Solvable potentials from below for a quartic-plus-octic potential in three dimensions

(a) A particle in three dimensions has H = −∇² + V with V = r⁸ + 4r⁴ (ħ²/2m = 1). E₀ < E₁ < … are its levels among radial states. Bound the first levels from below, each by its own solvable potential, and enclose the spacing E₁ − E₀.
(b) As in (a), with V = 4r⁸ + 4r⁴.
(c) As in (a), with V = 9r⁸ + 4r⁴.

Bounds are rounded outwards (lower ones down, upper ones up). Percentages and bounds on E₁ − E₀ come from the rounded numbers as printed.

(a) Here ∇²ψ = ψ″ + 2ψ′/r, with weight r².

By the min–max principle, V ≥ V₀ + C everywhere puts each level at least C above the matching level of V₀. The best V₀ can differ for each n.

Level n = 0. The harmonic potential V₀ = 25r²/4 has levels eₙ = (5/2)(4n + 3). Since
  V − V₀ + 9/4 = r⁸ + 4r⁴ − 25r²/4 + 9/4 = (r² − 1/2)²(r⁴ + r² + 2/3) + (49/12)(r² − 5/7)² ≥ 0
min–max gives E₀ ≥ 15/2 − 9/4 = 21/4.

Level n = 1. The harmonic potential V₀ = 9r² has levels eₙ = 3(4n + 3). Since
  V − V₀ + 106/25 = r⁸ + 4r⁴ − 9r² + 106/25 = (r⁴ − 7/10)² + (27/5)(r² − 5/6)² ≥ 0
min–max gives E₁ ≥ 21 − 106/25 = 419/25.

Level n = 2. The harmonic potential V₀ = 16r² has levels eₙ = 4(4n + 3). Since
  V − V₀ + 35/3 = r⁸ + 4r⁴ − 16r² + 35/3 = (r² − 1)²(r⁴ + 2r² + 1) + 6(r² − 4/3)² ≥ 0
min–max gives E₂ ≥ 44 − 35/3 = 97/3.

Upper bounds. The eigenvalues of H on any two-dimensional subspace, its Ritz values, lie above E₀ and E₁ in turn. Take φ = e^(−2r²) and the orthogonal χ = (r² − 3/8)φ. Matrix elements are taken as (g, Hh) = ∫(g′h′ + Vgh). Averaging over the normalized φ², ⟨rⁿ⁺²⟩/⟨rⁿ⟩ = (n + 3)/8, so ⟨r²⟩ = 3/8, ⟨r⁴⟩ = 15/64, ⟨r⁶⟩ = 105/512, ⟨r⁸⟩ = 945/4096, ⟨r¹⁰⟩ = 10395/32768 and ⟨r¹²⟩ = 135135/262144. Then
  (φ, Hφ) = ⟨r⁸ + 4r⁴ + 16r²⟩ = 945/4096 + 15/16 + 6 = 29361/4096
  (φ, Hχ) = ⟨r¹⁰ − 3r⁸/8 + 4r⁶ + 29r⁴/2 − 14r²⟩ = 10395/32768 − 2835/32768 + 105/128 + 435/128 − 21/4 = −3279/4096
  (χ, Hχ) = ⟨r¹² − 3r¹⁰/4 + 265r⁸/64 + 13r⁶ − 439r⁴/16 + 49r²/4⟩ = 135135/262144 − 31185/131072 + 250425/262144 + 1365/512 − 6585/1024 + 147/32 = 270267/131072
  ‖χ‖² = ⟨r⁴ − 3r²/4 + 9/64⟩ = 15/64 − 9/32 + 9/64 = 3/32
The Ritz values solve (E − 29361/4096)(E − 90089/4096) = 3583947/524288, so E₀ ≤ 59725/4096 − √((7591/1024)² + 3583947/524288) < 6.8 and E₁ ≤ 59725/4096 + √((7591/1024)² + 3583947/524288) < 22.5.

So 5.2 ≤ E₀ ≤ 6.8 and 16.7 ≤ E₁ ≤ 22.5, which gives 9.9 ≤ E₁ − E₀ ≤ 17.3. Numerically (not certified) the levels are 6.60, 21.61 and 41.84, so the lower bounds 5.2, 16.7 and 32.3 miss by 9.3%, 33% and 64% of the first spacing.

(b) Level n = 0. The harmonic potential V₀ = 9r² has levels eₙ = 3(4n + 3). Since
  V − V₀ + 1381/400 = 4r⁸ + 4r⁴ − 9r² + 1381/400 = 4(r⁴ − 2/5)² + (36/5)(r² − 5/8)² ≥ 0
min–max gives E₀ ≥ 9 − 1381/400 = 2219/400.

Level n = 1. The harmonic potential V₀ = 16r² has levels eₙ = 4(4n + 3). Since
  V − V₀ + 9 = 4r⁸ + 4r⁴ − 16r² + 9 = r²(r² − 1)²(4r² + 8) + 16(r² − 3/4)² ≥ 0
min–max gives E₁ ≥ 28 − 9 = 19.

Level n = 2. The harmonic potential V₀ = 25r² has levels eₙ = 5(4n + 3). Since
  V − V₀ + 137/8 = 4r⁸ + 4r⁴ − 25r² + 137/8 = (r² − 1)²(4r⁴ + 8r² + 14) + 2(r² − 5/4)² ≥ 0
min–max gives E₂ ≥ 55 − 137/8 = 303/8.

Upper bounds. Take φ = e^(−5r²/2) and the orthogonal χ = (r² − 3/10)φ. Averaging over the normalized φ², ⟨rⁿ⁺²⟩/⟨rⁿ⟩ = (n + 3)/10, so ⟨r²⟩ = 3/10, ⟨r⁴⟩ = 3/20, ⟨r⁶⟩ = 21/200, ⟨r⁸⟩ = 189/2000, ⟨r¹⁰⟩ = 2079/20000 and ⟨r¹²⟩ = 27027/200000. Then
  (φ, Hφ) = ⟨4r⁸ + 4r⁴ + 25r²⟩ = 189/500 + 3/5 + 15/2 = 4239/500
  (φ, Hχ) = ⟨4r¹⁰ − 6r⁸/5 + 4r⁶ + 119r⁴/5 − 35r²/2⟩ = 2079/5000 − 567/5000 + 21/50 + 357/100 − 21/4 = −1197/1250
  (χ, Hχ) = ⟨4r¹² − 12r¹⁰/5 + 109r⁸/25 + 113r⁶/5 − 866r⁴/25 + 49r²/4⟩ = 27027/50000 − 6237/25000 + 20601/50000 + 2373/1000 − 1299/250 + 147/40 = 38877/25000
  ‖χ‖² = ⟨r⁴ − 3r²/5 + 9/100⟩ = 3/20 − 9/50 + 9/100 = 3/50
The Ritz values solve (E − 4239/500)(E − 12959/500) = 477603/31250, so E₀ ≤ 8599/500 − √((218/25)² + 477603/31250) < 7.7 and E₁ ≤ 8599/500 + √((218/25)² + 477603/31250) < 26.8.

So 5.5 ≤ E₀ ≤ 7.7 and 19.0 ≤ E₁ ≤ 26.8, which gives 11.3 ≤ E₁ − E₀ ≤ 21.3. Numerically (not certified) the levels are 7.47, 25.51 and 50.66, so the lower bounds 5.5, 19.0 and 37.8 miss by 11%, 36% and 71% of the first spacing.

(c) Level n = 0. The harmonic potential V₀ = 9r² has levels eₙ = 3(4n + 3). Since
  V − V₀ + 3 = 9r⁸ + 4r⁴ − 9r² + 3 = (r² − 1/2)²(9r⁴ + 9r² + 39/4) + (r² − 3/4)² ≥ 0
min–max gives E₀ ≥ 9 − 3 = 6.

Level n = 1. The harmonic potential V₀ = 25r² has levels eₙ = 5(4n + 3). Since
  V − V₀ + 413/30 = 9r⁸ + 4r⁴ − 25r² + 413/30 = 9(r⁴ − 2/3)² + 16(r² − 25/32)² + 1/960 ≥ 0
min–max gives E₁ ≥ 35 − 413/30 = 637/30.

Level n = 2. The harmonic potential V₀ = 36r² has levels eₙ = 6(4n + 3). Since
  V − V₀ + 70/3 = 9r⁸ + 4r⁴ − 36r² + 70/3 = 9(r⁴ − 5/6)² + 19(r² − 18/19)² + 7/228 ≥ 0
min–max gives E₂ ≥ 66 − 70/3 = 128/3.

Upper bounds. Take φ = e^(−3r²) and the orthogonal χ = (r² − 1/4)φ. Averaging over the normalized φ², ⟨rⁿ⁺²⟩/⟨rⁿ⟩ = (n + 3)/12, so ⟨r²⟩ = 1/4, ⟨r⁴⟩ = 5/48, ⟨r⁶⟩ = 35/576, ⟨r⁸⟩ = 35/768, ⟨r¹⁰⟩ = 385/9216 and ⟨r¹²⟩ = 5005/110592. Then
  (φ, Hφ) = ⟨9r⁸ + 4r⁴ + 36r²⟩ = 105/256 + 5/12 + 9 = 7547/768
  (φ, Hχ) = ⟨9r¹⁰ − 9r⁸/4 + 4r⁶ + 35r⁴ − 21r²⟩ = 385/1024 − 105/1024 + 35/144 + 175/48 − 21/4 = −1253/1152
  (χ, Hχ) = ⟨9r¹² − 9r¹⁰/2 + 73r⁸/16 + 34r⁶ − 167r⁴/4 + 49r²/4⟩ = 5005/12288 − 385/2048 + 2555/12288 + 595/288 − 835/192 + 49/16 = 22243/18432
  ‖χ‖² = ⟨r⁴ − r²/2 + 1/16⟩ = 5/48 − 1/8 + 1/16 = 1/24
The Ritz values solve (E − 7547/768)(E − 22243/768) = 1570009/55296, so E₀ ≤ 4965/256 − √((1837/192)² + 1570009/55296) < 8.5 and E₁ ≤ 4965/256 + √((1837/192)² + 1570009/55296) < 30.4.

So 6.0 ≤ E₀ ≤ 8.5 and 21.2 ≤ E₁ ≤ 30.4, which gives 12.7 ≤ E₁ − E₀ ≤ 24.4. Numerically (not certified) the levels are 8.28, 28.85 and 57.89, so the lower bounds 6.0, 21.2 and 42.6 miss by 11%, 37% and 74% of the first spacing.